A spin-1 Coulomb problem with Rashba coupling, in a Zeeman field

In effective atomic units, H = ½p² + 0.2(S_xp_y − S_yp_x) − ½S_z − 1/r, with spin-1 matrices S. Enclose E, the lowest level with J_z = L_z + S_z = 2 and odd parity in z, in the 3D continuum.

Bounds are rounded outwards (lower ones down, upper ones up), and each ε up to which W ≥ 0 is proved is rounded down. Gaps and percentages come from the printed numbers.

Without the attraction, H₀ has the lowest band ½p² − √((0.2p_y)² + (0.2p_x)² + 0.5²). At its minimum the spin lies along the field, and the energy is E₀ = −0.5.

Absorbing the coupling into a matrix gauge field costs at most (0.04 + 0.04)/2, so the diamagnetic inequality in z > 0 gives E ≥ −0.125 − 0.04 − 0.5 = −0.665. Giving 0.46p² to the attraction puts its lowest level in this sector, n = 3, at −(1/18)/0.92. Then the band of H₀ − 0.46p² starts at −0.5. Together, E ≥ −0.56039. From above, the trial function r² e^(−λr) with nℓ, m, spin = 3d, 1, +1 has ⟨H⟩ = 0.5λ² − (1/3)λ − 0.5, and λ = 0.33 gives E ≤ −0.55555.

To prove E ≥ ε, show that H − ε has no negative eigenvalue. For a share t of the kinetic energy, write H − ε = [t(p² + λ²)/2 − 1/r] + W. The bracket is diagonal in the Sturmians, which are Coulomb functions with the common exponent λ and ⟨1/r⟩ = 1. Its entries are tλn − 1, with n = radial nodes + ℓ + 1, so only the first few are negative. If W ≥ 0, then W ≥ WP(PWP)⁻¹PW for any projector P (Aronszajn), and with P on a few Sturmians that leaves a finite matrix. For one function φ, with w = ⟨s, Wφ⟩ on each Sturmian s, the determinant changes sign, so that one negative eigenvalue is lifted, if ⟨φ, Wφ⟩ + Σw²/(tλn − 1) < 0. Sturmians left out of a table have w = 0.

Project on one mixture φ = Σ c·s of Sturmians s, at t = 0.73, λ = 0.4 and ε = −0.5587. Then the band of H₀ − 0.365p² starts at −0.5. That covers ε + tλ²/2 = −0.5003. With ⟨X⟩ for ⟨s, Xφ⟩ at λ = 0.4,
  w = ⟨s, Wφ⟩ = 0.108·n·c + 0.4787⟨1⟩ + 0.2⟨S_xp_y − S_yp_x⟩ − 0.5⟨S_z⟩.
s (nℓ, m, spin) | c | ⟨1⟩ | ⟨S_xp_y − S_yp_x⟩ | ⟨S_z⟩ | w | tλn − 1 | w²/(tλn − 1)
3d, 1, +1 | 15 | 121.69 | −1.7321 | 121.69 | 1.9216 | −0.124 | −29.779
4d, 1, +1 | −3 | −75.928 | 0 | −75.928 | 0.32127 | 0.168 | 0.61437
4f, 2, 0 | 1 | 10.00000 | −25.98076 | 0 | 0.022848 | 0.168 | 0.00311
5d, 1, +1 | 0 | 14.031 | 0.37796 | 14.031 | −0.22327 | 0.46 | 0.108
5f, 2, 0 | 0 | −3.53553 | 6.00000 | 0 | −0.49246 | 0.46 | 0.52721
5g, 3, −1 | 0 | 0 | −2.4495 | 0 | −0.48990 | 0.46 | 0.52174
5g, 1, +1 | 0 | 0 | −0.92582 | 0 | −0.18516 | 0.46 | 0.0745
Here Σ cw = 27.88 and the last column sums to −27.93. Their total is negative, which lifts the only negative eigenvalue, so E ≥ −0.5587.

Now P takes all Sturmians with n ≤ N. The upper bound is Rayleigh–Ritz's in the same shells, with its own λ, and both are checked in interval arithmetic.
N | functions | λ | t | lower | upper | gap/binding | seconds, given λ
3 | 1 | 0.35 | 0.93 | −0.5655 | −0.5554 | 0.17 | 0.009
4 | 3 | 0.35 | 0.92 | −0.55842 | −0.557915 | 0.0087 | 0.009
5 | 7 | 0.35 | 0.92 | −0.558077 | −0.557999 | 0.0013 | 0.009
7 | 19 | 0.5 | 0.46 | −0.5580151 | −0.55801343 | 2.9e-5 | 0.01
9 | 37 | 0.5 | 0.46 | −0.558013832 | −0.558013814 | 3.1e-7 | 0.01
The binding energy obeys 0.058013814 ≤ E₀ − E ≤ 0.058013832, and relative gaps use its lower end. The earlier lower bounds fall short of the best upper one by 184% (diamagnetic inequality), 4.1% (shared kinetic energy) and 1.2% (mixture).

Perturbation theory from −1/18 adds −0.5 at first order, and −0.04 (ℓ = 3) at second order. Its total, −0.5956, is below the best lower bound by 65% of the binding energy.

Keeping only the lowest angular momenta, at N = 7 and the same λ, with t searched afresh:
max ℓ | its weight in ψ at N = 9 (uncertified) | lower | upper
2 | 0.9948 | −0.578 | −0.5555
3 | 0.0047 | −0.55876 | −0.557978
4 | 4.5e-4 | −0.558031 | −0.5580123
5 | 2.0e-6 | −0.5580152 | −0.55801341

At N = 7 and λ = 0.5, a small t leaves more Sturmians with tλn < 1, and a large t makes W ≥ 0 fail sooner:
t | 1/(tλ) | W ≥ 0 is proved up to ε = | lower
0.05 | 40.0 | −0.50625 | none found
0.1 | 20.0 | −0.51250 | none found
0.3 | 6.67 | −0.53750 | −0.558027
0.46 | 4.35 | −0.55750 | −0.5580151
0.72 | 2.78 | −0.59000 | −0.5901

The best Ritz function's moments (uncertified), with the first trial's in brackets, are ⟨1/r⟩ ≈ 0.116 (0.110), ⟨r⟩ ≈ 10.1 (10.6), ⟨S_xp_y − S_yp_x⟩ ≈ −0.0258 (0) and ⟨S_z⟩ ≈ 0.995 (1.00).

Other levels, bounded the same way:
sector | level | lower | upper | level − E ≥ | ≤
J_z = 1, even in z | 1 | −1.010532 | −1.010522 | −0.452519 | −0.452508
J_z = 0, even in z | 1 | −0.653993 | −0.653992 | −0.095980 | −0.095978
J_z = 2, even in z | 1 | −0.631592 | −0.631591 | −0.073579 | −0.073577

The sector's lowest level of H + gS_z is concave in g, and its slope is the mean ⟨S_z⟩. So the chords between lower bounds at ±g and E ≤ −0.558013814 enclose that mean.
g | lower at g | lower at −g | mean ≥ | ≤
0.1 | −0.458602322 | −0.657615567 | 0.9941 | 0.9961
0.01 | −0.548062275 | −0.567967222 | 0.99515 | 0.99535
0.002 | −0.556023371 | −0.560004367 | 0.995221 | 0.995277